Bose–Hubbard model on the tetragonal lattice at fixed chemical potential: moment bootstrap

Each site of the infinite tetragonal lattice (square layers directly above one another) holds any number of bosons, n = b†b. A site has 4 in-plane bonds and 2 interlayer bonds.
H = −Σ_in-plane (b_i†b_j + h.c.) − ½ Σ_interlayer (b_i†b_j + h.c.) + 5 Σ n_i(n_i − 1) − 3 Σ n_i.
Bound e, the lowest energy per site over all particle numbers.

Bounds and proved ranges are rounded outwards (lower ends down, upper ends up). Gaps come from the rounded bounds.

For a first lower bound, dropping (b_i − b_j)†(b_i − b_j) ≥ 0 from every bond leaves 5n(n − 1) − 8n on each site. For n = 0, 1, 2, … this convex function starts 0, −8, −6, 6, so e ≥ −8.

Trial states give the upper bounds −4.939 from a mean-field product with ⟨n⟩ = 1.10 and |⟨b⟩| = 0.94; −4.980 from a product of clusters of 4 sites.

The bootstrap works with the moments of a large periodic lattice's ground state, which stays a ground state when averaged over the space group, complex conjugation and the global phase. Let 1 be a neighbour of site 0 across an in-plane bond and 2 be a neighbour across an interlayer bond, and average over the choices. Then
e = −3⟨n⟩ + 5⟨b†²b²⟩ − 4⟨b₀†b₁⟩ − ⟨b₀†b₂⟩.
Minimizing this under constraints that the ground state obeys gives a lower bound. For any operators O, the matrix ⟨O†O′⟩ is positive (positivity), and ⟨[H, O]⟩ = 0 (stationarity). As no O can lower the energy, the matrix G(O, O′) = ½⟨O†[H, O′] + O′†[H, O]⟩ is positive too (stability). For example,
G(b, b) = 3⟨n⟩ − 10⟨b†²b²⟩ + 4⟨b₀†b₁⟩ + ⟨b₀†b₂⟩
G(b†, b†) = −3 + 17⟨n⟩ + 10⟨b†²b²⟩ − 4⟨b₀†b₁⟩ − ⟨b₀†b₂⟩
G(n, n) = 4⟨b₀†b₁⟩ + ⟨b₀†b₂⟩
G(b², b²) = −4⟨b†²b²⟩ − 20⟨b†³b³⟩ + 8⟨b₀†²b₀b₁⟩ + 2⟨b₀†²b₀b₂⟩
G(b†b², b†b²) = −7⟨b†²b²⟩ − 27⟨b†³b³⟩ − 10⟨b†⁴b⁴⟩ + 8⟨b₀†²b₀b₁⟩ + 2⟨b₀†²b₀b₂⟩ + 4⟨b₀†³b₀²b₁⟩ + ⟨b₀†³b₀²b₂⟩
G(b†², b†²) = 8 + 136⟨n⟩ + 124⟨b†²b²⟩ + 20⟨b†³b³⟩ − 16⟨b₀†b₁⟩ − 4⟨b₀†b₂⟩ − 8⟨b₀†²b₀b₁⟩ − 2⟨b₀†²b₀b₂⟩
G(b, b†b²) = −7⟨b†²b²⟩ − 10⟨b†³b³⟩ + 4⟨b₀†²b₀b₁⟩ + ⟨b₀†²b₀b₂⟩

The first rung is positivity for the operators 1, b₀², b₀³, and b, b† and n on site 0 and its 6 neighbours. Later rungs add stationarity and stability, which grow with the moments in use, and these groups of operators with their adjoints (not counting any that the first rung has):
hops (12 operators): b_i†b_j, n_j on bonds at site 0
far (36 operators): b within two steps
cubics (62 operators): b_i, n_i b_i, n_i b_j, b_i†b_j² on the hops' bonds
pairs (25 operators): b_i², b_i b_j there
quartics (37 operators): b_i†²b_i², b_i†²b_i b_j, n_i n_j there
integers: ⟨O†(n₀ − m)(n₀ − m − 1)O′⟩ is positive, for m = 0…3 and O of degree 2 or less
Each dual certificate is checked in interval arithmetic. Its residual is controlled by a priori bounds ⟨b†ᵏbᵏ⟩ ≤ 1.8, 1.5, 1.1, 1.1, … for k = 1, 2, …, which follow from G(bᵏ, bᵏ) ≥ 0.

Each row keeps the earlier constraints. Where there was a choice, the first column shows the gap that each candidate would leave, and the best was taken. Gaps to −4.980 are relative to the size of the best trial state's hopping energy, which is 4.39.
gap if added | added | moments | largest matrix | e ≥ | gap | seconds (other candidates excluded)
– | first rung | 15 | 8 | −8.451 | 79% | 0.03
– | stationarity and stability | 27 | 8 | −8.451 | 79% | 0.03
hops 17%, far 79%, cubics 20%, pairs 79%, quartics 56%, integers 69% | hops | 139 | 20 | −5.732 | 17% | 0.08
far 17%, cubics 11%, pairs 13%, quartics 9.2%, integers 17% | quartics | 325 | 57 | −5.383 | 9.2% | 0.3
far 9.1%, cubics 7.8%, pairs 9.1%, integers 8.6% | cubics | 893 | 57 | −5.321 | 7.8% | 2
far 5.9%, pairs 7.7%, integers 7.7% | far | 1251 | 57 | −5.237 | 5.9% | 6
pairs 5.8%, integers 5.8% | integers | 1251 | 57 | −5.234 | 5.8% | 5
– | pairs | 1251 | 57 | −5.230 | 5.7% | 9
The last rung has 112 stationarity equations. Its gap is 13% without stability, 11%* without quartics, 9.0% without hops, 8.4% without cubics, 7.6% without far, 5.8% without integers, 5.8% without pairs and 5.8% without stationarity. An asterisk means that the solver stalled short of the optimum, and the entry is the best that was certified with those constraints or some of them.

Some optimal moments of the first and last rungs follow. They are uncertified, and quantities at an optimum use their unrounded values. Extremizing a moment on the last rung, with the energy held below the best trial state's, proves a range for it. A dash marks a first-rung moment that isn't in e, or a range that wasn't calculated.
moment | first rung | last rung | proved range
⟨n⟩ | 1.30 | 1.12 | 1.02 to 1.20
⟨b†²b²⟩ | 0.39 | 0.52 | 0.36 to 0.65
⟨b₀†b₁⟩ | 1.30 | 0.90 | 0.73 to 0.98
⟨b₀†b₂⟩ | 1.300 | 0.877 | –
⟨n₀n₁⟩ | – | 1.187 | –
⟨b†³b³⟩ | – | 0.101 | –
At the last optimum, G(b, b†b²)² ≤ G(b, b) G(b†b², b†b²) reads 1.20² ≤ 2.61 × 1.52. The density is strictly between 1 and 2, which excludes a Mott insulator of integer filling. In all, −5.230 ≤ e ≤ −4.980. Fitted to the last rung's moments, the operator A ≈ b₀ + 1.03n₀b₀ − 0.28 Σ_in-plane b_j − 0.33 Σ_interlayer b_j + 0.12n₀ Σ_in-plane b_j − 0.091n₀ Σ_interlayer b_j + 0.16 Σ_in-plane n_j b_j − 0.53 Σ_interlayer n_j b_j has ⟨A†A⟩ = 0.00049 before rounding, against 1.1 for its first term alone, so its square is a nearly tight constraint.

With stationarity, stability, hops, quartics and cubics added, at other chemical potentials:
coefficient of Σ n | e ≥ | trial state's e | ⟨n⟩
2 | −1.03 | −0.83 | 0.37 to 0.70
−1/2 | −2.85 | −2.54 | 0.68 to 1.01
−11/2 | −8.45 | −8.06 | 1.20 to 1.53
−8 | −12.23 | −11.80 | 1.46 to 1.79